Matching powers in a factorization for a cosine potential between two walls

(a) A particle on 0 < θ < π, with ψ = 0 at both ends, has H = −d²/dθ² + V with V = −2 − (5/4) cos θ − (17/8) cos 2θ − (1/4) cos 3θ − (1/8) cos 4θ (ħ²/2m = 1). E₀ is its lowest energy. Choose the factorization so as to cancel as much of V as possible. Does it give E₀ exactly?
(b) As in (a), with V = −31/8 − 5 cos θ − 4 cos 2θ − cos 3θ − (1/8) cos 4θ.

Bounds are rounded outwards (lower ones down, upper ones up). Percentages come from the rounded numbers as printed.

(a) Writing ψ = f(θ) sin θ turns H into −∇² + V on f, where ∇²f = f″ + 2f′ cot θ, with weight sin²θ, and V gains the constant 1. With c = cos θ ∈ [−1, 1] and the constant 1 included, V = −c⁴ − c³ − 13c²/4 − c/2 + 1.

For real W(θ), integrating ‖f′ + Wf‖² by parts gives H = A†A + U, with A = d/dθ + W and U = V + div W − W², where div W = W′ + 2W cot θ. As A†A ≥ 0, E₀ ≥ inf U, and a number lies under U if the difference can be written with no negative term. Take W = (ac + b) sin θ, and cancel the coefficients in U of
  c⁴: a² − 1 = 0, take a = 1
  c³: 2ab − 1 = 2b − 1 = 0, so b = 1/2

With W = (c + 1/2) sin θ,
  div W = 4c² + 3c/2 − 1 and W² = −c⁴ − c³ + 3c²/4 + c + 1/4
  U = −1/4
is constant. A annihilates χ = exp(−∫W), and χ is smooth and bounded. So E₀ = −1/4 exactly.

For comparison: take f = 1 + c/2 + c²/2, so that f′ = (−c − 1/2) sin θ. Averaging over the normalized measure, ⟨cⁿ⁺²⟩/⟨cⁿ⟩ = (n + 1)/(n + 4) and odd moments vanish, so ⟨c²⟩ = 1/4, ⟨c⁴⟩ = 1/8, ⟨c⁶⟩ = 5/64 and ⟨c⁸⟩ = 7/128. Then
  norm = ⟨c⁴/4 + c³/2 + 5c²/4 + c + 1⟩ = 1/32 + 5/16 + 1 = 43/32
  kinetic = ⟨−c⁴ − c³ + 3c²/4 + c + 1/4⟩ = −1/8 + 3/16 + 1/4 = 5/16
  potential = ⟨−c⁸/4 − 3c⁷/4 − 41c⁶/16 − 4c⁵ − 97c⁴/16 − 35c³/8 − 5c²/2 + c/2 + 1⟩ = −7/512 − 205/1024 − 97/128 − 5/8 + 1 = −611/1024
and E₀ ≤ (5/16 − 611/1024)/(43/32) = −291/1376 < −0.2114. That is too high by 0.70% of the zero-point energy (5.50).

(b) With c = cos θ ∈ [−1, 1] and the constant 1 included, V = −c⁴ − 4c³ − 7c² − 2c + 1.

Take W = (ac + b) sin θ, and cancel the coefficients in U of
  c⁴: a² − 1 = 0, take a = 1
  c³: 2ab − 4 = 2b − 4 = 0, so b = 2

With W = (c + 2) sin θ,
  div W = 4c² + 6c − 1 and W² = −c⁴ − 4c³ − 3c² + 4c + 4
  U = −4
is constant. A annihilates χ = exp(−∫W), and χ is smooth and bounded. So E₀ = −4 exactly.

For comparison: take f = 1 + 3c + 3c², so that f′ = (−6c − 3) sin θ. Averaging over the normalized measure, ⟨cⁿ⁺²⟩/⟨cⁿ⟩ = (n + 1)/(n + 4) and odd moments vanish, so ⟨c²⟩ = 1/4, ⟨c⁴⟩ = 1/8, ⟨c⁶⟩ = 5/64 and ⟨c⁸⟩ = 7/128. Then
  norm = ⟨9c⁴ + 18c³ + 15c² + 6c + 1⟩ = 9/8 + 15/4 + 1 = 47/8
  kinetic = ⟨−36c⁴ − 36c³ + 27c² + 36c + 9⟩ = −9/2 + 27/4 + 9 = 45/4
  potential = ⟨−9c⁸ − 54c⁷ − 150c⁶ − 210c⁵ − 157c⁴ − 58c³ − 4c² + 4c + 1⟩ = −63/128 − 375/32 − 157/8 − 1 + 1 = −4075/128
and E₀ ≤ (45/4 − 4075/128)/(47/8) = −2635/752 < −3.50. That is too high by 5.0% of the zero-point energy (10.0).